A biaxial molecular magnet of spin 17/2 in a field along its medium axis: bounds from sums of squares

A giant spin has the anisotropy D S_z² + E′(S_x² − S_y²), with D = 1 and E′ = 0.2, so that y is its easy axis and z its hard one. The Zeeman field is (4, 0, 0). On the 18 states of S = 17/2, with [S_x, S_y] = iS_z,
H = 0.2 S_x² − 0.2 S_y² + S_z² − 4 S_x.
Bound the lowest eigenvalue E.

Bounds are rounded outwards (lower ones down, upper ones up). Gaps and percentages come from the printed numbers, unless stated otherwise.

A coherent state along the unit vector n has ⟨S_x²⟩ = 68 n_x² + 4.25, so ⟨H⟩ = 13.6 n_x² − 13.6 n_y² + 68 n_z² − 34 n_x + 4.25. At n = (0.62, √0.6156, 0), E ≤ −19.97. At the unrounded minimum the curvatures of ⟨H⟩/S are 3.900 and 19.20, so harmonic fluctuations would lower its −19.975 by (√19.20 − √3.900)²/4, to −21.423 (uncertified). With m the projection on the unrounded best n, the states m = 15/2 and 13/2 lie 11.6 and 22.0 above m = 17/2, and |⟨17/2|H|13/2⟩| ≈ 5.58. Mixing m ≥ 13/2 gives E ≤ −21.314, m ≥ 9/2 gives E ≤ −21.597 and m ≥ 1/2 gives E ≤ −21.796.

Berezin–Lieb. H is an integral over coherent-state projectors, which resolve the identity, of a function found by S_x → 9.5 n_x and S_x² → 9.5·10 n_x² − 4.75. So E is at least that function's minimum on the sphere. The function is 19 n_x² − 19 n_y² + 95 n_z² − 38 n_x − 4.75. Adding 19 (n² − 1) and completing squares, E ≥ −4.75 − 19 − 19²/38 ≥ −33.25.

Real squares. Adding 0.2 times the Casimir S_x² + S_y² + S_z² = 80.75 gives H + 16.15 = 0.4 S_x² + 1.2 S_z² − 4 S_x. Completing each square, E ≥ −16.15 − 2²/0.4 ≥ −26.15. Equality would need the sharp values S_x = 5 and S_z = 0, against ΔS_y ΔS_z ≥ |⟨S_x⟩|/2 = 2.5.

Complex squares are positive too, and bring in the commutators:
A = 0.403 S_x − 1.97, A†A = 0.162409 S_x² − 1.58782 S_x + 3.8809,
B = 1.203 S_z − 0.06 iS_y, B†B = 0.0036 S_y² + 1.447209 S_z² − 0.07218 S_x.
With 0.203 times the Casimir,
H + 16.39225 = 0.403 S_x² + 0.003 S_y² + 1.203 S_z² − 4 S_x = A†A/0.403 + B†B/1.203 + r S_y² − 1.97²/0.403,
where r = 0.003 − 0.06²/1.203 ≈ 7.5×10⁻⁶ > 0. So E ≥ −16.39225 − 1.97²/0.403 ≥ −26.03.

Diagonalization gives E ≤ −22.32442, which is about 2.35 below the best coherent state's −19.975. Gaps are shares of that 2.35. The ground state's unrounded moments give ⟨A†A/0.403⟩ ≈ 2.9, ⟨B†B/1.203⟩ ≈ 0.81 and ⟨r S_y²⟩ ≈ 0.00026. The harmonic estimate is too high by 38%. The best sums of squares of polynomials of degree d in the spin give these bounds, beside the (uncertified) moments of their dual solutions. Each row has its own certificate, which isn't printed, so d = 1 can beat the rounded squares above.
d | operators | E ≥ | gap | ⟨S_x²⟩ | ⟨S_y²⟩ | ⟨S_z²⟩ | ⟨S_x⟩ | time
1 | 4 | −26.01884 | 157% | 24.08 | 56.56 | 0.11 | 4.91 | 20 ms
2 | 9 | −22.42235 | 4.2% | 42.98 | 36.85 | 0.92 | 6.14 | 50 ms
3 | 16 | −22.32579 | 0.058% | 44.47 | 35.38 | 0.90 | 6.26 | 0.1 s
4 | 25 | −22.32443 | 0.00043% | 44.51 | 35.34 | 0.89 | 6.26 | 0.4 s
exact | – | −22.32443 | – | 44.51 | 35.34 | 0.89 | 6.26 | –

For other spins, with the linear terms multiplied by S/8.5, the energy, that scale and each method's gap are below. The row S = 17/2 uses the figures above, and the others unrounded ones.
S | E ≤ | scale | Berezin–Lieb | real squares | d = 1 | d = 2
2 | −1.01 | 0.679 | 450% | 108% | 98% | ≤0.01%
4 | −4.71 | 1.38 | 383% | 109% | 101% | 0.50%
17/2 | −22.32 | 2.35 | 465% | 163% | 157% | 4.2%
17 | −92.18 | 3.37 | 662% | 267% | 263% | 15%
34 | −379.27 | 6.08 | 731% | 308% | 305% | 10%